Two coupled potential curves

(a) A particle on the line with two internal states has H = −d²/dx² + [[V₁, C], [C, V₂]] (ħ²/2m = 1), with V₁ = 4x² + 2x, V₂ = 4x² − x and C = x. Enclose its lowest energy E₀.
(b) As in (a), with V₂ = 4x² − 4x.

Bounds are rounded outwards (lower ones down, upper ones up). Gaps and percentages come from the rounded numbers as printed.

(a) Each channel obeys −d²/dx² ≥ W′ − W² with a W of its own. So with Uᵢ = Vᵢ + Wᵢ′ − Wᵢ², H ≥ E if U₁ > E and (U₁ − E)(U₂ − E) ≥ C² everywhere.

Take W₁ = W₂ = 3x/2 + 1/4, and E = 2/3. Then
  U₁ − E = 7x²/4 + 5x/4 + 37/48 = (7/4)(x + 5/14)² + 23/42
  U₂ − E = 7x²/4 − 7x/4 + 37/48
  (U₁ − E)(U₂ − E) − C² = 49x⁴/16 − 7x³/8 − 47x²/96 − 37x/96 + 1369/2304 = (x − 1/2)²[(49/16)(x + 5/14)² + 13/24] + 13/36
so E₀ ≥ 2/3 > 0.66.

Take W₁ = 7x/4 + 1/2 and W₂ = 7x/4 − 1/4, and E = 6/5. Then
  U₁ − E = 15x²/16 + x/4 + 3/10 = (15/16)(x + 2/15)² + 17/60
  U₂ − E = 15x²/16 − x/8 + 39/80
  (U₁ − E)(U₂ − E) − C² = 225x⁴/256 + 15x³/128 − 75x²/256 + 27x/320 + 117/800 = (225/256)(x² + x/15 − 1/5)² + (7/128)(x + 69/70)² + 5193/89600
so E₀ ≥ 6/5 = 1.2.

Upper bound. Put exp(−a(x − bᵢ)²/2) in channel i, with overlap exp(−a(b₁ − b₂)²/4). For a = 2, b₁ = −1/2 and b₂ = 0, the channels' energies are 1 + 1 = 2 and 1 + 1 = 2, and their coupling is −e^(−1/8)/4. So E₀ ≤ 2 − √(e^(−1/4)/16) = 2 − e^(−1/8)/4 < 1.78.

So 1.20 ≤ E₀ ≤ 1.78, a gap of 29% of the height above the lower adiabatic curve's minimum (2.00). Numerically (uncertified) E₀ ≈ 1.669. On the same scale the lower bounds 0.66 and 1.20 miss it by 50% and 23%, and the upper by 5.6%.

(b) Take W₁ = W₂ = x − 1/2, and E = −1/3. Then
  U₁ − E = 3x² + 3x + 13/12 = 3(x + 1/2)² + 1/3
  U₂ − E = 3x² − 3x + 13/12
  (U₁ − E)(U₂ − E) − C² = 9x⁴ − 7x²/2 + 169/144 = 9(x² − 7/36)² + 5/6
so E₀ ≥ −1/3 > −0.334.

Take W₁ = 3x/2 + 1/4 and W₂ = 11x/6 − 1, and E = 2/3. Then
  U₁ − E = 7x²/4 + 5x/4 + 37/48 = (7/4)(x + 5/14)² + 23/42
  U₂ − E = 23x²/36 − x/3 + 1/6
  (U₁ − E)(U₂ − E) − C² = 161x⁴/144 + 31x³/144 − 1093x²/1728 − 7x/144 + 37/288 = (161/144)(x² + 31x/322 − 1/3)² + (25/792)(x + 11/30)² + 9043x²/127512
so E₀ ≥ 2/3 > 0.666.

For a = 2, b₁ = 1/2 and b₂ = 1/2, the channels' energies are 1 + 1 + 2 = 4 and 1 + 1 − 1 = 1, and their coupling is 1/2. So E₀ ≤ 5/2 − √((3/2)² + 1/4) = 5/2 − √10/2 < 0.919.

So 0.666 ≤ E₀ ≤ 0.919, a gap of 13% of the height above the lower adiabatic curve's minimum (2.00). Numerically (uncertified) E₀ ≈ 0.9172. On the same scale the lower bounds −0.334 and 0.666 miss it by 63% and 13%, and the upper by 0.090%.